Randomly frozen atoms in a harmonic triangular lattice: the zero-point energy

Atoms of mass 1 on the infinite triangular lattice have one displacement x each. A site has 6 neighbours. A bond costs ½K(x_i − x_j)², with K = 1. Independently, with probability 1/4, each atom is frozen in place.
Bound the quantum ground-state energy per atom, e, with ħ = 1.

Bounds and ranges, including those in percent, are rounded outwards (lower ends down, upper ends up). Gaps and other percentages come from the printed bounds.

Let ξ = 1 or 0 be the factor on an atom's inverse mass, so that ξ_k = ⟨ξᵏ⟩ = 3/4 for every k ≥ 1. With D the force-constant matrix in mass-weighted coordinates, e = ½ tr √D per atom. This is 1.185221 to 1.185242 if every ξ = 1, and 0 if every ξ = 0. It is jointly concave in the ξ's and, as a trace norm, jointly convex in their square roots. By Jensen's inequality, the uniform crystal with ξ = 3/4 gives e ≤ 1.027, and that with ξ = 9/16 = ⟨√ξ⟩² gives e ≥ 0.888. The latter is also the energy of two pure domains, up to rounding.

At most μ₀ = 3/4 mode per atom can have ω > 0. The moments μ_k = tr Dᵏ per atom are sums over closed walks on the atoms. Staying has the weight 6/m, and stepping along a bond −K/m. Using one atom j times brings a factor ξ_j:
μ₁ = 6ξ₁ = 9/2
μ₂ = 36ξ₂ + 6ξ₁² = 243/8
μ₃ = 216ξ₃ + 108ξ₁ξ₂ − 12ξ₁³ = 3483/16
μ₄ = 1296ξ₄ + 864ξ₁ξ₃ + 438ξ₂² − 228ξ₁²ξ₂ + 24ξ₁⁴ = 51705/32
μ₅ = 7776ξ₅ + 6480ξ₁ξ₄ + 6660ξ₂ξ₃ − 1260ξ₁²ξ₃ − 1320ξ₁ξ₂² + 480ξ₁³ξ₂ − 60ξ₁⁵ = 3141747/256

Now 2e sums ω over the modes, and μ_k sums ω²ᵏ. By Hölder's inequality, e ≤ ½√(μ₀μ₁) ≤ 0.9186 and e ≥ ½√(μ₁³/μ₂) ≥ 0.8660. Polynomials that are nonnegative for ω ≥ 0 and have no odd power beyond ω, summed over the modes, do better:
(ω − 2)²(ω − 2.5)²(ω² + 9ω + 25.25) = ω⁶ − 25.5ω⁴ + 383.8125ω² − 911.25ω + 631.25 ≥ 0, so 1822.5e ≤ 631.25μ₀ + 383.8125μ₁ − 25.5μ₂ + μ₃, or e ≤ 0.9020.
ω(ω − 2)²(ω − 3)²(31ω³ + 310ω² + 1111ω + 1500) = 31ω⁸ − 842ω⁶ + 8623ω⁴ − 50004ω² + 54000ω ≥ 0, so 108000e ≥ 50004μ₁ − 8623μ₂ + 842μ₃ − 31μ₄, or e ≥ 0.8916.

Such polynomials with n double roots need the moments up to μ_2n, and the best roots are Gauss nodes. The moments are exact, from an expansion in the fluctuations of ξ with the listed number of terms.
n | μ_2n/μ_(2n−1) | terms | e ≥ | e ≤ | gap/upper bound | seconds from n − 1 to n
2 | 7.42 | 188 | 0.8942 | 0.9012 | 0.78% | 0.002
3 | 7.72 | 1410 | 0.89845 | 0.89996 | 0.17% | 0.004
4 | 7.89 | 9390 | 0.89939 | 0.89979 | 0.044% | 0.01
5 | 8.01 | 59360 | 0.899633 | 0.899747 | 0.013% | 0.09
6 | 8.10 | 365476 | 0.899704 | 0.899740 | 0.0040% | 0.7
7 | 8.16 | 2212754 | 0.899725 | 0.899738 | 0.0014% | 9
In all, 0.899725 ≤ e ≤ 0.899738.

The random mixture lies 1.214% to 1.218% above two pure domains. At other probabilities, with n = 6:
probability | μ₁ | μ₂ | e ≥ | e ≤ | excess over domains
0.1 | 5.4 | 37.26 | 1.072533 | 1.072794 | 0.54% to 0.58%
0.5 | 3 | 19.5 | 0.604849 | 0.604851 | 2.063% to 2.066%
0.75 | 1.5 | 9.375 | 0.304457 | 0.304459 | 2.749% to 2.752%
0.9 | 0.6 | 3.66 | 0.122209 | 0.122210 | 3.108% to 3.112%